Diamagnetism and the Landau bound combined

(a) A particle in the plane has H = Π² + V, where Π = p − A and ħ = 2m = 1. The field curl A is B = r² + 4, and V = r² − 1/(2r). Enclose its lowest energy E₀ over all angular momenta.
(b) As in (a), with V = 3r² − 1/(2r).

Bounds are rounded outwards (lower ones down, upper ones up). Gaps and percentages come from the rounded numbers as printed.

(a) As [Π₁, Π₂] = iB, Π² − B is a square. By the diamagnetic inequality also Π² ≥ div W − W² for any radial field W, with div W = W′ + W/r. Mixing them in shares θ and 1 − θ gives H ≥ U = V + θB + (1 − θ)(div W − W²).

θ = 0 with W = 2r/3 + 1/2 has
  U = r² − 1/(2r) + (−4r²/9 − 2r/3 + 13/12 + 1/(2r)) = 5r²/9 − 2r/3 + 13/12
  U − 7/8 = 5r²/9 − 2r/3 + 5/24 = (5/9)(r − 3/5)² + 1/120 ≥ 0
so E₀ ≥ 7/8 > 0.87.

θ = 2/3 with W = r + 3/2 has
  U = r² − 1/(2r) + (2/3)(r² + 4) + (1/3)(−r² − 3r − 1/4 + 3/(2r)) = 4r²/3 − r + 31/12
  U − 115/48 = 4r²/3 − r + 3/16 = (4/3)(r − 3/8)² ≥ 0
so E₀ ≥ 115/48 > 2.39.

Upper bound. Take A azimuthal, of size r³/4 + 2r. Radial states see the potential r⁶/16 + r⁴ + 5r² − 1/(2r). The state ψ = e^(−a²r²/2) has ⟨rⁿ⁺²⟩/⟨rⁿ⟩ = (n + 2)/(2a²) and ⟨r⟩ = √π/(2a), and kinetic energy a². So ⟨H⟩ = a² + 3/(8a⁶) + 2/a⁴ + 5/a² − √π·a/2, which has a minimum near a = 1.72, and a = 5/3 gives E₀ ≤ 25/9 + 2187/125000 + 162/625 + 9/5 − 5√π/6 < 3.38.

So 2.39 ≤ E₀ ≤ 3.38, a gap of 22% of ⟨Π²⟩ (4.59). Numerically (uncertified) E₀ ≈ 3.338. On the same scale the lower bounds 0.87 and 2.39 miss it by 54% and 21%, and the upper by 0.92%.

(b) θ = 0 with W = 3r/2 + 1/2 has
  U = 3r² − 1/(2r) + (−9r²/4 − 3r/2 + 11/4 + 1/(2r)) = 3r²/4 − 3r/2 + 11/4
  U − 2 = 3r²/4 − 3r/2 + 3/4 = (3/4)(r − 1)² ≥ 0
so E₀ ≥ 2.

θ = 1/2 with W = 2r + 1 has
  U = 3r² − 1/(2r) + (1/2)(r² + 4) + (1/2)(−4r² − 4r + 3 + 1/r) = 3r²/2 − 2r + 7/2
  U − 17/6 = 3r²/2 − 2r + 2/3 = (3/2)(r − 2/3)² ≥ 0
so E₀ ≥ 17/6 > 2.833.

Upper bound. Take A azimuthal, of size r³/4 + 2r. Radial states see the potential r⁶/16 + r⁴ + 7r² − 1/(2r). The state ψ = e^(−a²r²/2) has ⟨rⁿ⁺²⟩/⟨rⁿ⟩ = (n + 2)/(2a²) and ⟨r⟩ = √π/(2a), and kinetic energy a². So ⟨H⟩ = a² + 3/(8a⁶) + 2/a⁴ + 7/a² − √π·a/2, which has a minimum near a = 1.82, and a = 7/4 gives E₀ ≤ 49/16 + 1536/117649 + 512/2401 + 16/7 − 7√π/8 < 4.024.

So 2.833 ≤ E₀ ≤ 4.024, a gap of 25% of ⟨Π²⟩ (4.76). Numerically (uncertified) E₀ ≈ 3.9739. On the same scale the lower bounds 2.000 and 2.833 miss it by 41% and 24%, and the upper by 1.1%.